Gap of a valence-bond solid of spins 2, 3/2 and 5/2

An infinite chain repeats the sites A, B, C, D, of spins 2, 3/2, 2, 5/2. H = Σhᵢ has P(7/2) on AB, P(5/2) + P(7/2) on BC, 2P(7/2) + P(9/2) on CD and 2P(5/2) + 2P(7/2) + 2P(9/2) on DA, where P(J) projects two neighbours on total spin J. Bound the bulk gap Δ.

All bounds are rounded outwards (lower ones down, upper ones up). The percentage width comes from the printed bounds, as does the percentage after “at least”, which is rounded down.

The ground state Ω has n = 1, 2, 2, 3 spin-½ singlets on AB, BC, CD, DA, which caps J at 5/2, 3/2, 5/2, 3/2, and is unique by the AKLT argument. With x = Sᵢ·Sᵢ₊₁:
AB: J = 1/2, 3/2, 5/2, 7/2 has x = −9/2, −3, −1/2, 3, so h = (2x + 9)(x + 3)(2x + 1)/630
BC: J = 1/2, 3/2, 5/2, 7/2 has x = −9/2, −3, −1/2, 3, so h = −(2x + 9)(x + 3)(x − 4)/90
CD: J = 1/2, 3/2, 5/2, 7/2, 9/2 has x = −7, −11/2, −3, 1/2, 5, so h = −(x + 7)(2x + 11)(x + 3)(118x − 635)/90720
DA: J = 1/2, 3/2, 5/2, 7/2, 9/2 has x = −7, −11/2, −3, 1/2, 5, so h = (x + 7)(2x + 11)(6x² − 41x + 75)/2520

Upper bounds. The single mode ΣuᵢSᵢᶻΩ is orthogonal to Ω. Sᵢᶻ raises a bond's total spin J by at most 1, so the bond costs K|uᵢ − uᵢ₊₁|², with K the product of the top J's probability, the mean squared matrix element and the first penalty. Correlations are ⟨SᵢᶻSⱼᶻ⟩ = (Sᵢ+1)(Sⱼ+1)/3 times −n/(n+2) for each bond between.
bond | J: probability | squared element | K | −n/(n+2)
AB | 1/2: 1/4, 3/2: 2/5, 5/2: 7/20 | 5/2 → 7/2: 8/21 | 2/15 | −1/3
BC | 1/2: 1/2, 3/2: 1/2 | 3/2 → 5/2: 7/10 | 7/20 | −1/2
CD | 1/2: 3/10, 3/2: 21/50, 5/2: 7/25 | 5/2 → 7/2: 6/7 | 12/25 | −1/2
DA | 1/2: 8/15, 3/2: 7/15 | 3/2 → 5/2: 6/5 | 28/25 | −3/5
For uᵢ = (−1)ⁱ a cell has energy 25/3 and squared norm 576/19, so Δ ≤ 475/1728. Multiplying uᵢ by 2, 5, 3, 1 on A, B, C, D changes these to 3502/75 and 11276/57, so Δ ≤ 0.237. Optimizing a plane wave that alters Ω's matrix-product tensors on 1, 2, 3 sites (23, 107, 434 parameters, 0.7 s) gives Δ ≤ 0.226, 0.186, 0.180 at a phase per cell of 0. On 2 sites, waves with Sᶻ = 0, 1, 2 give 0.186, 0.186, 0.495.

On three sites the penalized spins of the two bonds overlap by 6j symbols. The lowest sectors of h₁ + h₂ with several states in which both bonds can be penalized:
sites | total spin | bond spins | overlaps | least nonzero level
ABC | 3/2 | 7/2 × 5/2,7/2 | [[4√3/35,1/35]] | 4/5
ABC | 5/2 | 7/2 × 5/2,7/2 | [[9√3/35,4/35]] | (E − 1)(175E² − 350E + 138) = 0, E = (35 − √259)/35
ABC | 7/2 | 7/2 × 5/2,7/2 | [[2√6/7,2/7]] | (E − 1)(7E² − 14E + 3) = 0, E = (7 − 2√7)/7
BCD | 2 | 5/2,7/2 × 7/2 | [[9√3/35], [4/35]] | (E − 1)(175E² − 525E + 276) = 0, E = 0.6797
BCD | 3 | 5/2,7/2 × 7/2,9/2 | [[19√15/105,√30/21], [4√3/21,√6/42]] | 490E⁴ − 2450E³ + 3787E² − 2149E + 324 = 0, E = 0.2321
BCD | 4 | 5/2,7/2 × 7/2,9/2 | [[5√5/21,√154/21], [4√11/21,√70/42]] | 126E³ − 630E² + 913E − 391 = 0, E = 0.7952
CDA | 3/2 | 7/2 × 5/2,7/2 | [[9√3/35,4/35]] | (E − 2)(175E² − 700E + 552) = 0, E = (70 − 2√259)/35
CDA | 5/2 | 7/2,9/2 × 5/2,7/2,9/2 | [[2√3/5,17/45,2√5/63], [√15/14,2√5/63,1/126]] | (E − 2)(1225E⁴ − 8575E³ + 18774E² − 14472E + 2880) = 0, E = 0.3012
CDA | 7/2 | 7/2,9/2 × 5/2,7/2,9/2 | [[√6/6,2/3,√110/42], [√165/21,√110/42,1/21]] | (E − 2)(49E³ − 343E² + 707E − 412) = 0, E = 0.9941
DAB | 1 | 5/2 × 7/2 | [[1/√35]] | 35E² − 105E + 68 = 0, E = 0.9458
DAB | 2 | 5/2,7/2 × 7/2 | [[9√3/35], [4/35]] | (E − 2)(175E² − 525E + 276) = 0, E = 0.6797
DAB | 3 | 5/2,7/2,9/2 × 7/2 | [[9√30/70], [4√3/21], [√6/42]] | (E − 2)²(245E² − 735E + 192) = 0, E = 0.2891
Over all sectors, listed or not, the nonzero levels are at least 0.244 on ABC; 0.2321 on BCD; 0.3012 on CDA; 0.289 on DAB. As H² ≥ Σ(hᵢ + hᵢ₊₁)² − Σhᵢ², and h² is at most its largest weight times h, H² ≥ γH holds with γ, set by CD, equal to 0.2321 + 0.3012 − 2, which is not positive.

Lower bounds. Let εₘ be the least nonzero level of m consecutive terms with open ends. Terms more than 1 apart commute, so their products are ≥ 0, and ‖h‖ ≤ 2. Squaring the block and adding its translates, as Knabe did, then gives Δ ≥ (mεₘ − 2)/(m − 1), which no length below makes positive. More flexibly, a semidefinite program makes Σᵢⱼhᵢhⱼ/(m − |i − j|) − γΣhᵢ/m + Y⊗1 − 1⊗Y ≥ 0 on the block, where Y acts on the excited states of m − 1 terms, within each total spin. Over all translates Y cancels and only distant products are missing, so H² ≥ γH and Δ ≥ γ.
m | largest matrix | εₘ ≥ | its total spin and sites | unknowns in Y | γ | seconds
2 | 5 | 0.2321 | 3, BCD | 8 | fails (≈ −0.83) | 0.06
3 | 16 | 0.2164 | 2, ABCD | 124 | 0.0231 | 0.4
4 | 72 | 0.2142 | 7/2, DABCD | 1959 | 0.163 | 3
5 | 312 | 0.2138 | 5/2, ABCDAB | – | not run | 0.8

What mattered at m = 4. Each version of that inequality is limited by a worst block state (uncertified), whose products at distance 0, 1, … add up to about the best γ, in units of its energy. With Y = 0 it has 31, 44, 19, 6% of its energy on successive terms, whereas Y forces equal shares, on average over where the block starts.
version | % of its energy in the leading parts of h | products by distance | γ
Y = 0 | DA(5/2): 37, CD(7/2): 29, AB(7/2): 19, DA(7/2): 7, the rest: 8 | 1.731, −2.056, 0.196, 0.003 | none
no products beyond distance 1 | CD(7/2): 26, DA(5/2): 22, BC(5/2): 21, AB(7/2): 20, the rest: 11 | 1.530, −1.737 | none
full | BC(5/2): 29, AB(7/2): 28, CD(7/2): 21, DA(5/2): 17, the rest: 5 | 1.397, −1.427, 0.185, 0.008 | 0.163

So 0.163 ≤ Δ ≤ 0.180, a width of 9.4% of the upper bound. The bound from the best explicit u above is too high by at least 31%.